Exactly solvable pieces for the spin-1/2 Heisenberg model on a bond-depleted checkerboard lattice, J = (1, 1, 1/2)

Spins 1/2 sit on an infinite checkerboard lattice with 1/3 of its bonds removed. Its 2D cell has four sites (A, B1, B2, C), and B1(1,0) is B1 shifted by (1,0) cells. Each cell's eight bonds form three symmetry classes:
class 1, J₁ = 1: A–B1, A–B1(1,0), A–B2, A–B2(1,0) (making one-dimensional strands)
class 2, J₂ = 1: A–C, A–C(0,1) (making chains)
class 3, J₃ = 1/2: B1–B1(1,0), B2–B2(1,0) (making chains)
H = Σ J Sᵢ·Sⱼ counts each bond once, with ħ = 1. Bound the ground-state energy per site, e.

Decimal bounds are rounded outwards (lower ones down, upper ones up). Gaps and percentages come from the printed numbers.

Let cₖ be the mean of ⟨S·S⟩ over class k. The classes have 1, 1/2 and 1/2 bonds per site, so e = c₁ + (1/2)c₂ + (1/4)c₃. An operator inequality on a small piece, averaged over its symmetry copies, constrains c₁, c₂ and c₃ in any state. Minimizing e under such constraints gives a lower bound. A piece's sites are numbered as listed, and a sum of spins shares its letter with its quantum number.

Single bonds allow −3/4 ≤ c₁, c₂, c₃ ≤ 1/4, so e ≥ −21/16, with the optimum c = (−3/4, −3/4, −3/4).

Stars.
(a) On the four-arm star {A, B1, B2, C, C(0,1)}, K = S₂+S₃+S₄+S₅ and T = S₁+K give S₁·K = (1/2)T(T+1) − (1/2)K(K+1) − 3/8, with minimum −3/2 at (K, T) = (2, 3/2) (next −1 at (1, 1/2), then 0 at (0, 1/2)). Its bonds 1–2, 1–3 (class 1) and 1–4, 1–5 (class 2) give 2c₁ + 2c₂ ≥ −3/2, which the last optimum's −3 violates.
(b) The four-arm star {B1, A, A(−1,0), B1(1,0), B1(−1,0)} has the levels of (a). Its bonds 1–2, 1–3 (class 1) and 1–4, 1–5 (class 3) give 2c₁ + 2c₃ ≥ −3/2, which the last optimum's −3 violates.
(c) On the six-arm star {A, B1, B2, C, B1(1,0), B2(1,0), C(0,1)}, K = S₂+…+S₇ and T = S₁+K give S₁·K = (1/2)T(T+1) − (1/2)K(K+1) − 3/8, with minimum −2 at (K, T) = (3, 5/2) (next −3/2 at (2, 3/2), then −1 at (1, 1/2)). Its bonds 1–2, 1–3, 1–5, 1–6 (class 1) and 1–4, 1–7 (class 2) give 4c₁ + 2c₂ ≥ −2, which the last optimum's −9/2 violates.
By (a), (b) and (c), e = (1/8)(2c₁ + 2c₂) + (1/8)(2c₁ + 2c₃) + (1/8)(4c₁ + 2c₂) ≥ −3/16 − 3/16 − 1/4 = −5/8, now at c = (−1/4, −1/2, −1/2).

Simplices.
(d) On the triangle {A, B1, B1(1,0)}, T = S₁+S₂+S₃ gives S₁·S₂ + S₁·S₃ + S₂·S₃ = (1/2)T(T+1) − 9/8, with minimum −3/4 at T = 1/2 (next 3/4 at 3/2). Its bonds 1–2, 1–3 (class 1) and 2–3 (class 3) give 2c₁ + c₃ ≥ −3/4, which the last optimum's −1 violates.
By (a) and (d), e = (1/4)(2c₁ + 2c₂) + (1/4)(2c₁ + c₃) ≥ −3/8 − 3/16 = −9/16, now at c = (−1/4, −1/2, −1/4).

Complete multipartite pieces gain nothing, as c = (−1/4, −1/2, −1/4) still satisfies the one inequality kept for these pieces: 4c₁ ≥ −2, from equal weights on the square {A, A(1,0), B1(1,0), B2(1,0)} (opposite corners first).

Pieces with weighted inner bonds.
(e) On the 7-site piece {A, C, C(0,1), B1, B1(1,0), B2, B2(1,0)}, K = S₄+S₅, L = S₆+S₇, M = S₂+S₃+K+L and T = S₁+M give 2S₁·M + S₆·S₇ + S₄·S₅ = T(T+1) − M(M+1) + (1/2)L(L+1) + (1/2)K(K+1) − 9/4, with minimum −7/2 at (K, L, M, T) = (0, 0, 1, 1/2), (0, 1, 2, 3/2) and (1, 1, 3, 5/2) (next −5/2 at (0, 1, 1, 1/2) and (1, 1, 2, 3/2)), up to swapping like groups of sites. Its bonds 1–4, 1–5, 1–6, 1–7 (class 1), 1–2, 1–3 (class 2) and 4–5, 6–7 (class 3), counted with their weights, give 8c₁ + 4c₂ + 2c₃ ≥ −7/2, which the last optimum's −9/2 violates.
By (e), e = (1/8)(8c₁ + 4c₂ + 2c₃) ≥ −7/16, now at c = (−1/4, −1/4, −1/4).

Trial states give upper bounds.
Put B1, B2 and C down and A up in every cell. Then 4 of 4, 2 of 2 and 0 of 2 bonds are antiparallel, so c = (−1/4, −1/4, 1/4) and e ≤ −5/16 = −0.3125.
On each antiparallel bond, with i up and j down, now apply exp(−2iθ SˣᵢSʸⱼ), and write s = sin θ, u = cos θ. These gates commute, and a partner of spin S shortens a site's mean spin by u^(2S). Summing 2S over a site's partners gives m = 6 (A) and 2 (B1, B2, C). With g = uᵐ⁻¹, a gated bond's ⟨S·S⟩ is multiplied by gᵢgⱼ + s(gᵢ + gⱼ), and any other's by u^(2S) for each partner that its ends don't share:
  c₁ = −(1/4)u⁶ − (1/4)su − (1/4)su⁵
  c₂ = −(1/4)u⁶ − (1/4)su − (1/4)su⁵
  c₃ = (1/4)u²
At s = 0.28, c ≈ (−0.31997, −0.31997, 0.23040) and e ≤ −0.4223.
Or isolate the three-arm star {A, B1, B2, C}, repeated in every cell. Rotation-averaged ground states make all other bonds vanish. On {A, B1, B2, C}, K = S₂+S₃+S₄ and T = S₁+K give S₁·K = (1/2)T(T+1) − (1/2)K(K+1) − 3/8, with minimum −5/4 at (K, T) = (3/2, 1). So e ≤ (−5/4)/4 = −5/16 = −0.3125.

Each row keeps the pieces above it, except in the last column. Gaps run from the exact fractions above to the −0.4223 of the gated state, relative to its magnitude.
pieces added | inequalities kept for these pieces (the strongest for each left side) | e ≥ | gap | e ≥ from these and single bonds
single bonds | 6 | −1.3125 | 211% | −1.3125
stars | 10 | −0.6250 | 48% | −0.6250
simplices | 1 | −0.5625 | 33% | −0.8125
complete multipartite pieces | 1 | −0.5625 | 33% | −1.0625
pieces with weighted inner bonds | 17 | −0.4375 | 3.6% | −0.4375
The last column also rests on:
  for simplices, e = (1/2)c₂ + (1/4)(−c₃) + (1/2)(2c₁ + c₃) ≥ −3/8 − 1/16 − 3/8 = −13/16
  for complete multipartite pieces, e = (1/2)c₂ + (1/4)c₃ + (1/4)(4c₁) ≥ −3/8 − 3/16 − 1/2 = −17/16
Of the inequalities kept in all rows together, 23 aren't printed above, as no bound in the table needs them.

So −0.4375 ≤ e ≤ −0.4223. With e ≤ −0.4223, single bonds and the lettered inequalities force −0.500 ≤ c₁ ≤ 0.141; c₂ ≤ 0.031.

Varying J₃ alone also uses:
  2c₃ ≥ −1, from equal weights on the two-arm star {B1, B1(1,0), B1(−1,0)}
The bound is then a broken line:
J₃ | optimal c | e ≥
0 to 1/2 | (−3/8, −1/4, 1/4) | −1/2 + (1/8)J₃
1/2 to 2 | (−1/16, −1/2, −1/2) | −5/16 − (1/4)J₃